A moment hierarchy for spins 1/2 on a polyhedron of 18 triangles, 3 quadrilaterals and 2 hexagons

All 18 sites have spin s = 1/2. H = Σ J Sᵢ·Sⱼ over 39 bonds:
J = 1 on the path 1–2–…–18, 1–3, 1–9, 2–9, 2–18, 3–5, 3–15, 3–16, 4–6, 5–15, 6–8, 6–12, 6–13, 7–9, 8–12, 9–18, 10–12, 10–18, 11–18, 12–14, 13–15, 15–17, 16–18
It has 262,144 states and 6 site symmetries. Enclose its ground-state energy E₀.

Bounds are rounded outwards (lower ones down, upper ones up). Gaps and percentages come from the printed bounds.

Luttinger–Tisza. As a matrix, J + diag(μ) ⪰ 0 for μ = 1.5 on {1,4,7,11,14,17}, 2 on {2,5,8,10,13,16} and 3.75 on {3,6,9,12,15,18}. Then H + ½Σ μSᵢ² is a sum of squares, and E₀ ≥ −½Σ μ s(s+1) = −½(6×1.5×0.75 + 6×2×0.75 + 6×3.75×0.75) ≥ −16.3125. With s² instead, unentangled states have ⟨H⟩ ≥ −5.4375.

Or split H into solvable pieces and their symmetry images, and add up the minima. S(A) sums the spins on the sites A:
  0.5 S₃·S(1,2,4,16) ≥ −0.5×(1/2)×(2 + 1) = −0.75 [6 images]
  0.25 S(1,2,3)² ≥ 0.25×(1/2)×(3/2) = 0.1875; likewise S(4,5,6)², S(7,8,9)², S(10,11,12)², S(13,14,15)² and S(16,17,18)²
  0.25 S(1,2,9)² ≥ 0.25×(1/2)×(3/2) = 0.1875; likewise S(3,4,5)², S(6,7,8)², S(10,11,18)², S(12,13,14)² and S(15,16,17)²
  0.25 S(2,9,18)² ≥ 0.25×(1/2)×(3/2) = 0.1875; likewise S(3,5,15)², S(3,15,16)², S(6,8,12)², S(6,12,13)² and S(9,10,18)²
Pairs in several pieces get their full J: 2×0.5 = 1 on 1–2, 1–3, 1–9, 2–3, 2–9, 2–18, 3–15 (and pairs equivalent by symmetry). Subtract the squares' s(s+1) terms, 13.5×0.75 = 10.125. So E₀ ≥ −6×0.75 + 6×0.1875 + 6×0.1875 + 6×0.1875 − 10.125 = −11.25. Luttinger–Tisza's optimum would make 0.5 S₃·S(1,2,4,16) ≈ −1.24, below its minimum.

Singlets on 1–9, 2–18, 3–16, 4–5, 6–13, 7–8, 10–11, 12–14, 15–17 give E₀ ≤ −9×0.75 = −6.75.

Matrix-product states of spin 0 keeping 10, 30, 100 and 126 multiplets (2 s) certify E₀ ≤ −8.5135, −8.5714, −8.5726 and −8.5726. From below, minimize ⟨H⟩ over moments that obey ⟨O†O⟩ ≥ 0 for O in a growing span of operators, and two commutator conditions that any ground state meets. Quadratics are Sᵢ·Sⱼ, Sᵢ×Sⱼ and the symmetric traceless tensors SᵢᵃSⱼᵇ. Gaps are relative to the best trial energy, −8.5726:
  the identity and the 18 spins, which is Luttinger–Tisza with the best μ (30 moments, <0.1 s): E₀ ≥ −16.3125, gap 90%
  + quadratics on the 39 bonds (345 moments, 0.2 s): E₀ ≥ −9.4854, gap 11%
  + quadratics on 108 pairs within distance 2 (1497 moments, 3 s): E₀ ≥ −9.0932, gap 6.1%
  + quadratics on all 153 pairs (1614 moments, 8 s): E₀ ≥ −8.9854, gap 4.8%
  + ⟨[H, Sᵢ·Sⱼ×Sₖ]⟩ = 0 (1614 moments, 5 s): E₀ ≥ −8.9600, gap 4.5%
  + ⟨[O†, [H, O]]⟩ ≥ 0 (1614 moments, 20 s): E₀ ≥ −8.9169, gap 4.0%
So −0.49539 ≤ E₀/18 ≤ −0.47625. Entanglement gains at least −5.4375 + 8.5726 = 3.1351, and the enclosure's width, 0.3443, is 11% of that.

The quadratics gain 7.3271 in reaching −8.9854. That bound falls to −9.1802 (3% of the gain lost) without Sᵢ·Sⱼ, falls to −9.1198 (2% of the gain lost) without Sᵢ×Sⱼ and falls to −9.0022 (under 1% of the gain lost) without the tensors.

Uncertified mean ⟨Sᵢ·Sⱼ⟩ in the last relaxation (trial state in brackets), for 51 of the 153 pairs:
  distance 1: −0.269 (−0.391) on 6 pairs like 1–2, −0.204 (−0.106) on 6 pairs like 1–3, −0.313 (−0.295) on 6 pairs like 1–9, −0.188 (−0.131) on 6 pairs like 2–3, −0.080 (0.024) on 6 pairs like 2–9, −0.396 (−0.458) on 6 pairs like 2–18, −0.071 (−0.142) on 3 pairs like 3–15
  distance 2: 0.131 (0.109) on 6 pairs like 1–4
  distance 3: −0.074 (−0.068) on 6 pairs like 1–6
The pieces' gap of 31% arises as the trial state's unrounded correlations give 0.5 S₃·S(1,2,4,16) ≈ −0.50 against −0.75, 0.25 S(1,2,3)² ≈ 0.25 against 0.1875, 0.25 S(1,2,9)² ≈ 0.23 against 0.1875 and 0.25 S(2,9,18)² ≈ 0.27 against 0.1875.

With ⟨H⟩ at most the trial energy, quadratics and commutators certify that in any ground state ⟨Sᵢ·Sⱼ⟩, averaged over the 6 pairs like 2–9, is in [−0.331, 0.172], which leaves its sign open. Likewise S(S+1) ≤ 9.5, so the total spin is at most 2.